Bose–Hubbard model on the strained honeycomb lattice at filling 3

Each site of the infinite strained honeycomb lattice (zigzag chains, joined by vertical bonds) holds any number of bosons, n = b†b. A site has 2 zigzag bonds and 1 vertical bond.
H = −Σ_zigzag K_ij − ½ Σ_vertical K_ij + Σ u_i, with K_ij = b_i†b_j + h.c. and u = 4n(n − 1).
Bound e, the lowest energy per site at mean density ⟨n⟩ = 3.

Bounds and percentage ranges are rounded outwards (lower ends down, upper ends up). Gaps and other percentages come from the printed numbers.

Anderson's bound writes H as a sum of overlapping cluster Hamiltonians h, each at least its lowest level. A chemical potential handles the density: replacing u by v = u − 16.1n shifts e by −48.3. Each h conserves N = Σ n, so small N can be diagonalized (levels at or near the minimum are rounded down, to certified floors). For the tail of large N, h is bounded by a sum of one-site floors, since ±K_ij ≤ n_i + n_j.
A zigzag bond has h = −K₁₂ + 0.4(v₁ + v₂). On |3, 3⟩, |4, 2⟩, |5, 1⟩, |6, 0⟩ (symmetrized) it is [−19.44, −2√6, 0, 0; −2√6, −16.24, −√10, 0; 0, −√10, −6.64, −√6; 0, 0, −√6, 9.36]. For N = 0…7 the lowest levels are 0, −7.44, −13.841, −18.463, −21.655, −23.201, −23.2124, −21.614. For whole n the floor is 1.6n² − 9.04n ≥ 3n − 22.56 on each end, so h ≥ 3N − 45.12, which is at least −21.12 from N = 8 on.
A vertical bond has 1/2 times the h of a zigzag bond.
So e ≥ 48.3 − 23.2124 + 1/2 × (−11.6062) ≥ 19.284.

For the star of bonds around a site, let h be 0.62u − 11.56n at the centre, plus the mean of 0.34u − 5.94n − K over its 2 zigzag neighbours, plus 0.04u − 0.64n − 0.25K for its vertical neighbour. For N = 0…15 the lowest levels are 0, −11.623, −18.442, −22.187, −25.436, −28.095, −30.136, −31.645, −32.668, −33.437, −33.971, −34.287, −34.3846, −34.264, −33.93, −33.382, and none is below −32.622 from there to N = 18. For whole n the floor is 2.48n² − 15.29n ≥ n − 26.55 on the centre, 0.68n² − 4.15n ≥ n − 9.72 on each of 2 tips and 0.16n² − 1.05n ≥ n − 6.54 on one tip, so h ≥ N − 52.53, which is at least −33.53 from N = 19 on. The stars add up to H with u replaced by u − 18.14n, so e ≥ 54.42 − 34.3846 ≥ 20.035.

Trial states bound e from above. The best Gutzwiller product of one-site states that was found has probabilities P(0), P(1), … ≈ <0.001, 0.014, 0.225, 0.530, 0.209, 0.021, 0.001, <0.001, … with |⟨b⟩| = 1.50. From its unrounded amplitudes, on-site energy 26.329 and hopping −5.646 give e ≤ 20.683. Products of clusters of 2 sites, holding 1/2 of the zigzag bonds, give 20.582. Those of 4 sites, holding 3/4 of the zigzag bonds, give 20.519.

In the table, a cluster's bonds first have equal weights within a class, each with its share of its ends. Then each u, n and bond gets its own weight. The chemical potential is optimized for every entry. Sectors up to the listed N are certified one by one, on symmetric states, which hold the lowest level by Perron–Frobenius. A double star is a bond and every bond that touches it. An asterisk means that the tail's floor is reached, so a higher N could do better. Gaps from the reweighted bounds to 20.519 are relative to T = 5.73, the size of the hopping energy in the cluster product.
clusters | sites | N ≤ | states in the largest sector | e ≥ (equal) | e ≥ (reweighted) | gap | seconds
bonds | 2, 2 | 24 | 13 | 19.284 | 19.284 | 22% | 0.2
stars | 4 | 20 | 946 | 20.007 | 20.039 | 8.4% | 1
double stars | 6, 6 | 24 | 59423 | 20.127 | 20.178* | 6.0% | 36
hexagons | 6 | 24 | 29939 | 20.094 | 20.096 | 7.4% | 8

For the double stars, leaving the weights of n, of u or of the bonds unoptimized gives 20.145, 20.141 or 20.144. With all weights free, also making equivalent sites agree on every P(n) up to n = 6 gives 20.186. Thus 20.186 ≤ e ≤ 20.519, and the Gutzwiller bound is too high by 2.8% to 8.7% of T.

With the hopping scaled by s, using reweighted stars:
s | e ≥ | Gutzwiller e ≤ | its largest |⟨b⟩|
1/4 | 23.719 | 23.992 | 0.56
1/2 | 22.788 | 23.236 | 1.30
3/4 | 21.490 | 22.041 | 1.44
5/4 | 18.504 | 19.232 | 1.54
3/2 | 16.915 | 17.717 | 1.57
2 | 13.627 | 14.557 | 1.61
As e is concave in s, the true hopping energy at s = 1 is at least (13.627 − 20.519)/1 = −6.892 and at most (20.519 − 22.788)/0.5 = −4.538.